20 spin-½ electrons on Haldane's sphere at 2l = 13 with V₀ and V₁ repulsion, total spin 1

N = 20 spin-½ electrons share the 14 orbitals of one Landau level on a sphere, a finite shell with l = 13/2. That is one flux quantum below the value 2l = (3/4) N − 1 of the singlet ν = 4/3 state. With n_m the number of pairs of angular momentum 2l − m (spin triplets for odd m, singlets otherwise), and Haldane's pseudopotentials V_m as coefficients,
H = n₀ + 0.25 n₁.
Bound the lowest energy E with total spin S = 1.

Bounds are rounded outwards (lower ones down, upper ones up), and the certificate's constant down. Gaps come from the printed numbers.

The 14 numbers n_m ≥ 0 sum to 190, of which S(S + 1)/2 + 3N(N − 2)/8 = 136 are triplets. Spread evenly over the pair states they give 23.226, the mean energy of all 455,455 states with S = S_z = 1. The best S = 1 vector in 28,796 occupation states (13 s) gives E ≤ 20.321. Gaps to the upper bound are given as shares of the 2.905 gained below that mean.

Minimizing ⟨H⟩ over mean n_m, under conditions that every state obeys, bounds E from below. The rank-k density multipole has the square G_k = 20 + 2 Σ R_k(m) n_m ≥ 0, where the 6j symbol in R_k(m) = 14(−1)^m{13/2 13/2 13−m; 13/2 13/2 k} makes it a polynomial in x = (13 − m)(14 − m)/97.5 − 1: R₁ = x, R₂ = (195 x² + 2 x − 65)/128. The spin density gives G′_k = 60 + 2 (Σ_triplet − 3 Σ_singlet) R_k n_m ≥ 0. The eight holes form h_m = n_m − (3/7) w_m ≥ 0 pairs in a channel of w_m states, so n₀ ≥ 81/7, n₁ ≥ 225/7, n₂ ≥ 69/7 and so on.
The G_k with k ≤ 1 leave the bound at the trivial 0.
With G₁ and G₂ alone, the minimum 2.417 has n₁ ≈ 9.67, n₂ = 54, n₃ ≈ 81.03 and n₁₃ ≈ 45.30, where R₂ ≈ 0.050, −0.312, −0.481, 1.000 and G₁ = G₂ = 0.
With G₁, …, G₃ alone, the minimum 10.882 has n₁ ≈ 43.53, n₂ = 54, n₃ ≈ 1.47, n₇ ≈ 74.98 and n₉ ≈ 16.02, where R₃ ≈ −0.356, −0.450, −0.221, 0.411, −0.043 and G₁ = G₂ = G₃ = 0.
With G₁, …, G₄ alone, the minimum 16.462 has n₁ ≈ 65.85, n₂ ≈ 9.11, n₅ ≈ 48.66, n₆ ≈ 44.89, n₇ ≈ 1.38 and n₁₃ ≈ 20.12, where R₄ ≈ −0.485, −0.112, 0.188, −0.128, −0.378, 1.000 and G₁ = G₂ = G₃ = G₄ = 0.
With G₁, …, G₅ alone, the minimum 17.643 has n₀ ≈ 10.40, n₁ ≈ 28.96, n₂ ≈ 43.60, n₅ ≈ 63.20, n₇ ≈ 4.65, n₉ ≈ 28.82 and n₁₁ ≈ 10.38, where R₅ ≈ 0.111, −0.400, 0.274, −0.350, 0.016, 0.441, −0.212 and G₁ = G₂ = G₃ = G₄ = G₅ = 0.
Each row gives the bound, and the multipole that its minimum violates most (relative to its constant term), both from unrounded n_m.
conditions | E ≥ | gap | worst multipole | time
G_k, k ≤ 1 | 0.000 | 700% | G₂ = −156 | <1 ms
G_k, k ≤ 2 | 2.417 | 616% | G₃ = −162 | <1 ms
G_k, k ≤ 3 | 10.882 | 325% | G₄ = −99 | <1 ms
G_k, k ≤ 4 | 16.462 | 133% | G₅ = −129 | 1 ms
G_k, k ≤ 5 | 17.643 | 92% | G′₁ = −156 | 2 ms
G_k, k ≤ 6 | 17.643 | 92% | G′₁ = −156 | 2 ms
G_k, k ≤ 8 | 17.643 | 92% | G′₁ = −156 | 3 ms
G_k, k ≤ 10 | 17.797 | 87% | G′₁ = −159 | 3 ms
G_k, k ≤ 12 | 18.086 | 77% | G′₁ = −99 | 3 ms
G_k, k ≤ 13 | 18.229 | 72% | G′₁ = −55 | 3 ms
all G_k, G′_k | 18.565 | 60% | all ≥ 0 | 7 ms
+ holes | 19.607 | 25% | all ≥ 0 | 20 ms

A rounded certificate for the full linear program subtracts
h₀ + 0.25 h₁
from H, leaving the constant 19.607142 and pair energies ≥ 0.000000. So E ≥ 0 + 19.607142 ≥ 19.607. The best trial state's excess of 0.714 over that sits, by unrounded values, in h₁ (98%), with the other 2% in smaller terms.

For cubic O, O†O + OO† has no three-body part, so it constrains the n_m too. Its positivity for O = a†a†a† (T1: 34 blocks up to 5×5, 40 ms) leaves the bound as it is. Adding O = a†a†a (T2: 39 blocks up to 14×14, 0.1 s) gives 20.020 (gap 10%). In all, 20.020 ≤ E ≤ 20.321, with the lower bound from the run with T2, whose own certificate isn't printed.

The mean n_m for m ≤ 9 at each optimum, and the structure factor from all the unrounded n_m (uncertified):
m | x | spread evenly | linear program | + T1, T2 | best trial
0 | 0.87 | 13.89 | 11.57 | 11.57 | 11.59
1 | 0.60 | 37.36 | 32.14 | 33.80 | 34.93
2 | 0.35 | 11.83 | 17.72 | 16.03 | 14.99
3 | 0.13 | 31.38 | 35.53 | 33.29 | 31.84
4 | −0.08 | 9.77 | 8.14 | 9.28 | 9.68
5 | −0.26 | 25.41 | 21.86 | 24.58 | 25.96
6 | −0.43 | 7.71 | 6.43 | 6.43 | 7.07
7 | −0.57 | 19.43 | 23.71 | 20.84 | 20.35
8 | −0.69 | 5.66 | 5.85 | 5.49 | 5.40
9 | −0.79 | 13.45 | 12.96 | 14.97 | 13.95
G_k/20 for k = 1, …, 12, linear program: 0, 0, 0, 0.35, 0.89, 0.93, 0.07, 0.28, 0.45, 0.34, 0.10, 0.30.
+ T1, T2: 0.002, 0.03, 0.11, 0.30, 0.78, 0.50, 0.38, 0.34, 0.33, 0.32, 0.24, 0.17.
Best trial: 0.01, 0.06, 0.16, 0.34, 0.50, 0.48, 0.42, 0.37, 0.33, 0.29, 0.25, 0.24.

The same conditions, spin by spin:
S | E ≥ | E ≤
0 | 19.988 | 20.305
1 | 20.020 | 20.321
2 | 20.098 | 20.347
3 | 20.242 | 20.568
4 | 20.555 | 20.758
The ground state must have S ≤ 3. A Zeeman term −B S_z forces S = 4 when B > 0.516, and can't when 0 ≤ B < 0.104.